A waveguide of width 3 with one bulge

x | 0 | 4 | 7 | 8 | 10 | 14 | 16 | 19 | 21
ceiling | 3 | 2 | 3 | 0 | 1 | −2 | −4 | −5 | −5
floor | 0 | 1 | −1 | −1 | −2 | −4 | −5 | −6 | −8

Two hard walls run straight between these heights, and level beyond them. Bound the eigenvalues λₙ of −∇² below the continuum.

Bounds are rounded outwards (lower ones down, upper ones up).

The continuum's edge is π²/9 = 1.096623. A cross-section of width w costs at least V = π²/w², so the lowest level of −f″ + Vf is a lower bound. Trial states f(x) times the local transverse ground state instead see W = V + (π²(a² + ab + b²)/3 + (a − b)²/4)/w², where a and b are the floor's and ceiling's slopes. So every level of −f″ + Wf is an upper bound (Born–Huang).

x | w | a, b | Ww²
0 to 4 | 3 to 1 | 1/4, −1/4 | 49π²/48 + 1/16 = 10.14
4 to 7 | 1 to 4 | −2/3, 1/3 | 10π²/9 + 1/4 = 11.22
7 to 8 | 4 to 1 | 0, −3 | 4π² + 9/4 = 41.73
8 to 10 | 1 to 3 | −1/2, 1/2 | 13π²/12 + 1/4 = 10.94
10 to 14 | 3 to 2 | −1/2, −3/4 | 67π²/48 + 1/64 = 13.79
14 to 16 | 2 to 1 | −1/2, −1 | 19π²/12 + 1/16 = 15.69
16 to 19 | 1 | −1/3, −1/3 | 10π²/9 = 10.97
19 to 21 | 1 to 3 | −1, 0 | 4π²/3 + 1/4 = 13.41

At the energy edge − κ², the solution that decays on the left starts with f′/f = κ. By Sturm, a level lies lower exactly if f has a node or ends with f′/f < −κ. In unit steps, integrate with each step's least V at κ = 0, and with its largest W at κ = 0. The integration carries unrounded values.

to x | w there | least V | f′/f | largest W | f′/f
1 | 5/2 | 1.097 | 0 | 1.622 | 0.449
2 | 2 | 1.579 | 0.417 | 2.534 | 1.104
3 | 3/2 | 2.467 | 1.069 | 4.506 | 1.823
4 | 1 | 4.386 | 1.789 | 10.138 | 3.003
5 | 2 | 2.467 | 1.219 | 11.216 | 3.181
6 | 3 | 1.097 | 0.549 | 2.804 | 1.389
7 | 4 | 0.617 | −0.015 | 1.246 | 0.659
8 | 1 | 0.617 | −0.601 | 41.728 | 6.4
9 | 2 | 2.467 | 0.632 | 10.942 | 3.142
10 | 3 | 1.097 | 0.387 | 2.736 | 1.366
11 | 11/4 | 1.097 | 0.279 | 1.824 | 0.928
12 | 5/2 | 1.305 | 0.376 | 2.207 | 1.037
13 | 9/4 | 1.579 | 0.599 | 2.724 | 1.255
14 | 2 | 1.950 | 0.863 | 3.448 | 1.519
15 | 3/2 | 2.467 | 1.137 | 6.973 | 2.415
16 | 1 | 4.386 | 1.792 | 15.689 | 3.819
17 | 1 | 9.870 | 2.958 | 10.966 | 3.143
18 | 1 | 9.870 | 2.962 | 10.966 | 3.142
19 | 1 | 9.870 | 2.962 | 10.966 | 3.142
20 | 2 | 2.467 | 1.273 | 13.409 | 3.509
21 | 3 | 1.097 | 0.560 | 3.352 | 1.563

The first ends above 0 with no node, so no level is below the edge. The second fails to show binding. These and finer steps give these levels, where with V only the first is a bound:

step | levels with V | with W
1 | unbound | unbound
1/4 | unbound | unbound
1/32 | unbound | unbound

Neumann cuts at x = 0 and 21 leave level 1 at or above 1.811, so no level lies below the edge.